Three proposed lower bounds for masses 2, 1 and ∞ and charges −1, −1/2 and 3/2

In the 3D continuum (ħ = 1), three particles with masses 2, 1 and ∞ and charges −1, −1/2 and 3/2 have
H = p₁²/4 + p₂²/2 + 1/(2r₁₂) − 3/(2r₁₃) − 3/(4r₂₃).
E is the bottom of the spectrum, with particle 3 fixed.
Test these claims.
(a) Particle 1 has at least −9/4, and screens particle 2's attraction from 3/4 to 1/4, so E ≥ −9/4 − 1·(1/4)²/2.
(b) In exp(−3r₁₃ − 3r₂₃/4), H has a mean of −2.18325 and a variance of 0.1006. Free particles have energy 0, so by Temple's inequality E ≥ −2.18325 − 0.1006/2.18325.
(c) The exact ground state has ⟨1/r₁₂⟩ ≥ 1/(⟨r₁₃⟩ + ⟨r₂₃⟩), and 1s orbitals have ⟨r⟩ = 1/2 and 2, so E ≥ −81/32 + (1/2)/(1/2 + 2).

Final and intermediate bounds are rounded outwards (lower ones down, upper ones up) unless marked otherwise, with their coefficients rounded in the safe direction and a claim's variance up. The gap comes from the printed bounds.

1. A trial state. Any state's mean energy bounds E from above. Put r₁₂ = x + y, r₁₃ = x + z, r₂₃ = y + z, with volume r₁₂r₁₃r₂₃ dx dy dz. For the weight exp(−αx − βy − γz), let Π = αβγ. In units of 1/Π³, the overlap (the integral of 1) is 2(α + β + γ)(αβ + αγ + βγ) − 4Π, and the integral of 1/r₁₂ is 2α²β² + (α + β + γ)Π. By parts, ψ = e^(−F) has ⟨p²⟩ = ⟨∇²F⟩/2. Take ψ = exp(−5r₁₃ − r₂₃/2).
ψ² has (α, β, γ) = (10, 1, 11), Π = 110 and overlap 2·22·131 − 4·110 = 5324. 1/r₁₂ gives 2·10² + 2420 = 2620, 1/r₁₃ gives 2·110² + 2420 = 26620 and 1/r₂₃ gives 2·11² + 2420 = 2662.
Then p₁² gives 5·26620 = 133100 and p₂² gives (1/2)·2662 = 1331. The kinetic energy is (1/4)·133100 + (1/2)·1331 = 67881/2 and the net attraction is −(1/2)·2620 + (3/2)·26620 + (3/4)·2662 = 81233/2.
Multiplying the exponents by λ gives ⟨H⟩ ≤ 6.375λ² − 7.62894λ. At λ ≈ 0.5983, E ≤ −7.62894²/(4·6.375) ≤ −2.2823.

2. A bound that holds. Without 1/(2r₁₂) the ground state is exp(−3r₁₃ − 3r₂₃/4), at −9/4 − 9/32 = −81/32, and the next level is 27/128 higher. The bare ground state has ⟨r₁₂⟩ = 3/6 + 3/(3/2) − (3·3² + 7·3·(3/4) + 3·(3/4)²)/(2·(15/4)³) ≤ 2.079, so by Cauchy–Schwarz 1/(2r₁₂) is at least (1/2)/2.079 times its projector. That lifts this one state and leaves the next level where it is.
E ≥ −81/32 + min((1/2)/2.079, 27/128) = −297/128 ≥ −2.3204.

3. The claims.
(a) comes to −2.2813 (rounded down), and is false: the trial state lies at least 0.001 below it. By Newton's theorem 1/(2r₂₃) is the most that a spherical cloud can repel, so this is an upper bound.
(b) comes to −2.2294 (rounded down), and is false: the trial state lies at least 0.0529 below it. Temple needs the rest of the spectrum to lie above 0, but a continuum already starts at −9/4.
(c) comes to −2.3312 (rounded up). That's true, as E ≥ −2.3204, but the argument fails. Those radii belong to the bare orbitals, and nothing here bounds the exact state's.

Result: −2.3204 ≤ E ≤ −2.2823. The gap is 1.7% of the trial state's total binding, 2.2823.